A quantum Hall bilayer at total filling 2/5 of bilayer graphene's N = 2 Landau level, with Yukawa repulsion

Spin-polarized electrons, half in each of two infinite planes, are confined to bilayer graphene's N = 2 Landau level, at total filling ν = 2/5, with no tunnelling. Lengths are in magnetic lengths ℓ, and energies in e²/ℓ. The pair potential is v(r) = exp(−0.4r)/r, with transform v̂(k) = 2π/√(k² + 0.16). The level's form factor is F = 1 − (1/2)x + (1/16)x², with x = k². Between the layers it is v_o = v(√(r² + d²)), for separations d = 0.3, 0.6 and 2. We bound ε, the least interaction energy per particle less the uniform mean field, in this projected model.

Bounds are rounded outwards: lower ones and their terms down, and upper ones (the trial states' energies) up. Gaps and percentages come from the printed numbers.

A particle has on average aₘ ≥ 0 partners of relative angular momentum m in its own layer, and bₘ ≥ 0 in the other. The guiding centres Rⱼ have three nonnegative structure factors s = ⟨|Σⱼσⱼ exp(ik·Rⱼ)|²⟩/N, averaged over angles. In s₊, σ = 1 and the mean density's peak is removed; in s₋, σ = ±1 by layer; and in sₓ, σ flips the layer. With [f] = ∫s f exp(−x/2) dx, x = k² and Laguerre's Lₘ(x),

aₘ = 2/5 − 2(−1)ᵐ + ([Lₘ]₊ + [Lₘ]₋)/2, bₘ = 2/5 + ([Lₘ]₊ − [Lₘ]₋)/2, [Lₘ]ₓ = (−1)ᵐ(2 − bₘ).

The last relation holds because swapping a pair's labels is, by the statistics, swapping its positions. Likewise aₘ = 0 for even m. With U_± = F²(v̂ ± v̂_o)/(8π), ε = ε₀ + ([U₊]₊ + [U₋]₋)/2, where ε₀ = −½∫(U₊ + U₋) exp(−x/2) dx = −0.23825, rounded down. Since s ≥ 0, any W ≤ U has [W] ≤ [U], and any Y ≥ 0 has [Y] ≥ 0. A certificate is a W whose moment the constraints bound from below. Interval arithmetic proves each inequality for all x > 0.

d = 0.3.
W₊ = 0.0653L₀ + 0.0337L₁ + 0.02205L₂ + 0.00125L₃ + 0.00815L₄ + 0.0009L₅ = 0.13135 − 0.11865x + 0.0837x²/2 − 0.04285x³/6 + 0.01265x⁴/24 − 0.0009x⁵/120 ≤ U₊
W₋ = 0.0299L₀ + 0.0166L₁ + 0.01145L₂ + 0.00135L₃ + 0.00475L₄ + 0.0004L₅ = 0.06445 − 0.06455x + 0.048x²/2 − 0.02435x³/6 + 0.00675x⁴/24 − 0.0004x⁵/120 ≤ U₋
Y = 0.0002L₀ + 0.0001L₂ − 0.0001L₃ = 0.0002 + 0.0001x − 0.0002x²/2 + 0.0001x³/6 ≥ 0

x | 0.5 | 1.3 | 2 | 2.7 | 3.2 | 6.2 | 6.5 | 8.8
U₊ | 0.3218 | 0.0728 | 0.0175 | 0.0026 | 0.0003 | 0.0133 | 0.0216 | 0.2437
W₊ | 0.0816 | 0.0336 | 0.0125 | 0.0024 | −0.0011 | 0.0125 | 0.0209 | 0.2263
U₋ | 0.0390 | 0.0131 | 0.0038 | 0.0007 | 0.0001 | 0.0048 | 0.0080 | 0.1026
W₋ | 0.0377 | 0.0130 | 0.0033 | −0.0003 | −0.0010 | 0.0046 | 0.0077 | 0.1001
Y | 0.0002 | 0.0002 | 0.0001 | 0.0001 | 0.00004 | 0.0009 | 0.0012 | 0.0047

So [W₊]₊ + [W₋]₋ − [Y]ₓ = 0.174 − 0.2627ν + 0.0356b₀ + 0.0503a₁ + 0.0171b₁ + 0.0107b₂ + 0.0026a₃ + 0.0034b₄ + 0.0013a₅ + 0.0005b₅, and ε ≥ −0.23825 + 0.03446 = −0.20379.

d = 0.6.
W₊ = 0.0684L₀ + 0.03605L₁ + 0.0225L₂ + 0.0033L₃ + 0.0078L₄ + 0.00095L₅ = 0.139 − 0.1269x + 0.0887x²/2 − 0.044x³/6 + 0.01255x⁴/24 − 0.00095x⁵/120 ≤ U₊
W₋ = 0.0509L₀ + 0.02885L₁ + 0.0189L₂ + 0.0034L₃ + 0.0069L₄ + 0.00095L₅ = 0.1099 − 0.1092x + 0.08x²/2 − 0.0405x³/6 + 0.01165x⁴/24 − 0.00095x⁵/120 ≤ U₋
Y = 0.0003L₀ + 0.0001L₂ − 0.0001L₃ − 0.0001L₅ = 0.0002 + 0.0006x − 0.0012x²/2 + 0.0011x³/6 − 0.0005x⁴/24 + 0.0001x⁵/120 ≥ 0

x | 0.5 | 1.3 | 2.6 | 3.2 | 6 | 6.5 | 8.8 | 13.3
U₊ | 0.2912 | 0.0638 | 0.0031 | 0.0003 | 0.0077 | 0.0179 | 0.2019 | 2.212
W₊ | 0.0858 | 0.0343 | 0.0029 | −0.0011 | 0.0063 | 0.0156 | 0.1774 | 2.111
U₋ | 0.0696 | 0.0221 | 0.0014 | 0.0001 | 0.0049 | 0.0116 | 0.1444 | 1.771
W₋ | 0.0645 | 0.0221 | −0.0010 | −0.0029 | 0.0042 | 0.0110 | 0.1398 | 1.747
Y | 0.0004 | 0.0003 | 0.0001 | 0.0001 | 0.0013 | 0.0016 | 0.0030 | 0.0283

So [W₊]₊ + [W₋]₋ − [Y]ₓ = 0.2026 − 0.278ν + 0.0178b₀ + 0.0649a₁ + 0.0072b₁ + 0.0037b₂ + 0.0067a₃ + 0.0009b₄ + 0.0019a₅ + 0.0001b₅, and ε ≥ −0.23825 + 0.04570 = −0.19255.

d = 2.
W₊ = 0.0933L₀ + 0.0525L₁ + 0.03175L₂ + 0.00885L₃ + 0.0098L₄ + 0.00185L₅ = 0.19805 − 0.191x + 0.1356x²/2 − 0.06655x³/6 + 0.01905x⁴/24 − 0.00185x⁵/120 ≤ U₊
W₋ = 0.0897L₀ + 0.0518L₁ + 0.03175L₂ + 0.00885L₃ + 0.0098L₄ + 0.00185L₅ = 0.19375 − 0.1903x + 0.1356x²/2 − 0.06655x³/6 + 0.01905x⁴/24 − 0.00185x⁵/120 ≤ U₋
Y = 0.0001L₀ ≥ 0

x | 0.5 | 1 | 1.5 | 1.8 | 2.6 | 4 | 5.6 | 5.9
U₊ | 0.2159 | 0.0820 | 0.0319 | 0.0173 | 0.0023 | 0 | 0.0027 | 0.0052
W₊ | 0.1182 | 0.0645 | 0.0306 | 0.0173 | −0.0007 | −0.0036 | 0.0025 | 0.0049
U₋ | 0.1449 | 0.0649 | 0.0274 | 0.0153 | 0.0022 | 0 | 0.0026 | 0.0051
W₋ | 0.1142 | 0.0609 | 0.0273 | 0.0142 | −0.0032 | −0.0051 | 0.0021 | 0.0047
Y | 0.0001 | 0.0001 | 0.0001 | 0.0001 | 0.0001 | 0.0001 | 0.0001 | 0.0001

So [W₊]₊ + [W₋]₋ − [Y]ₓ = 0.2806 − 0.3961ν + 0.0037b₀ + 0.1043a₁ + 0.0007b₁ + 0.0177a₃ + 0.0037a₅, and ε ≥ −0.23825 + 0.06108 = −0.17717.

Upper bounds come from Hartree–Fock states. In a coherent one every electron is in the layers' even superposition, and in a staggered one each layer has its own shifted copy of the pattern. One crystal that converged poorly is left out.

State | d = 0.3 | d = 0.6 | d = 2
coherent uniform occupation | −0.0836 | −0.0761 | −0.0589
coherent stripes | −0.1565 (period 4.3) | −0.1436 (period 4.4) | −0.1109 (period 4.4)
coherent triangular Wigner crystal | −0.1683 | −0.1542 | −0.1193
coherent triangular crystal of 2-particle bubbles | −0.1561 | −0.1438 | −0.1111
coherent triangular crystal of 3-particle bubbles | −0.1342 | −0.1242 | −0.0967
coherent triangular crystal of 4-particle bubbles | −0.1092 | −0.1015 | –
staggered stripes | −0.1498 (period 8.1) | −0.1393 (period 6.5) | −0.1320 (period 5.2)
staggered triangular Wigner crystal | −0.1649 | −0.1629 | −0.1594
staggered square Wigner crystal | −0.1705 | −0.1661 | −0.1579
staggered square crystal of 2-particle bubbles | −0.1450 | −0.1316 | −0.0998

Optimized lower bounds follow, first from the pair constraints up to a given m, and last with one group of them left out.

Constraints | d = 0.3 | d = 0.6 | d = 2 | Time
s ≥ 0 alone | −0.2383 | −0.2383 | −0.2383 | –
m ≤ 1 | −0.2354 | −0.2344 | −0.2335 | 0.06 s
m ≤ 3 | −0.2195 | −0.2111 | −0.2031 | 0.1 s
m ≤ 5 | −0.2031 | −0.1914 | −0.1769 | 0.2 s
m ≤ 7 | −0.2031 | −0.1913 | −0.1753 | 0.2 s
m ≤ 11 | −0.2028 | −0.1911 | −0.1752 | 0.4 s
m ≤ 15 | −0.2025 | −0.1909 | −0.1750 | 0.6 s
m ≤ 19 | −0.2024 | −0.1908 | −0.1750 | 1 s
m ≤ 19 without the statistics' zeros | −0.2025 | −0.1908 | −0.1752 | –
m ≤ 18 without aₘ ≥ 0 | −0.2383 (s ≥ 0 alone, as the search failed) | −0.2347 | −0.2346 | –
m ≤ 19 without bₘ ≥ 0 | −0.2079 | −0.1935 | −0.1758 | –
m ≤ 19 without sₓ ≥ 0 | −0.2024 | −0.1908 | −0.1750 | –

With gaps relative to the best trial energy:
At d = 0.3, −0.2024 ≤ ε ≤ −0.1705 (19%).
At d = 0.6, −0.1908 ≤ ε ≤ −0.1661 (15%).
At d = 2, −0.1750 ≤ ε ≤ −0.1594 (9.8%).

The first amplitudes at the relaxations' optima are uncertified, and 0 means under 0.0005.

m | 0 | 1 | 2 | 3 | 4 | 5 | 6 | 7
pseudopotential Vₘ in a layer | 0.352 | 0.234 | 0.167 | 0.0997 | 0.0850 | 0.0550 | 0.0407 | 0.0315
d = 0.3, Vₘ across | 0.288 | 0.199 | 0.143 | 0.0955 | 0.0742 | 0.0533 | 0.0400 | 0.0312
d = 0.3, aₘ | 0 | 0 | 0 | 0 | 0 | 0 | 0 | 3.75
d = 0.3, bₘ | 0 | 0 | 0 | 2.82 | 0 | 0.73 | 0.64 | 0
d = 0.6, Vₘ across | 0.238 | 0.169 | 0.123 | 0.0874 | 0.0666 | 0.0500 | 0.0384 | 0.0302
d = 0.6, aₘ | 0 | 0 | 0 | 0 | 0 | 0 | 0 | 3.55
d = 0.6, bₘ | 0 | 0 | 0 | 2.83 | 0 | 0.74 | 0.65 | 0
d = 2, Vₘ across | 0.101 | 0.0785 | 0.0619 | 0.0492 | 0.0396 | 0.0322 | 0.0264 | 0.0218
d = 2, aₘ | 0 | 0 | 0 | 0 | 0 | 0 | 0 | 1.18
d = 2, bₘ | 0 | 0 | 0.23 | 3.10 | 0 | 0 | 0 | 0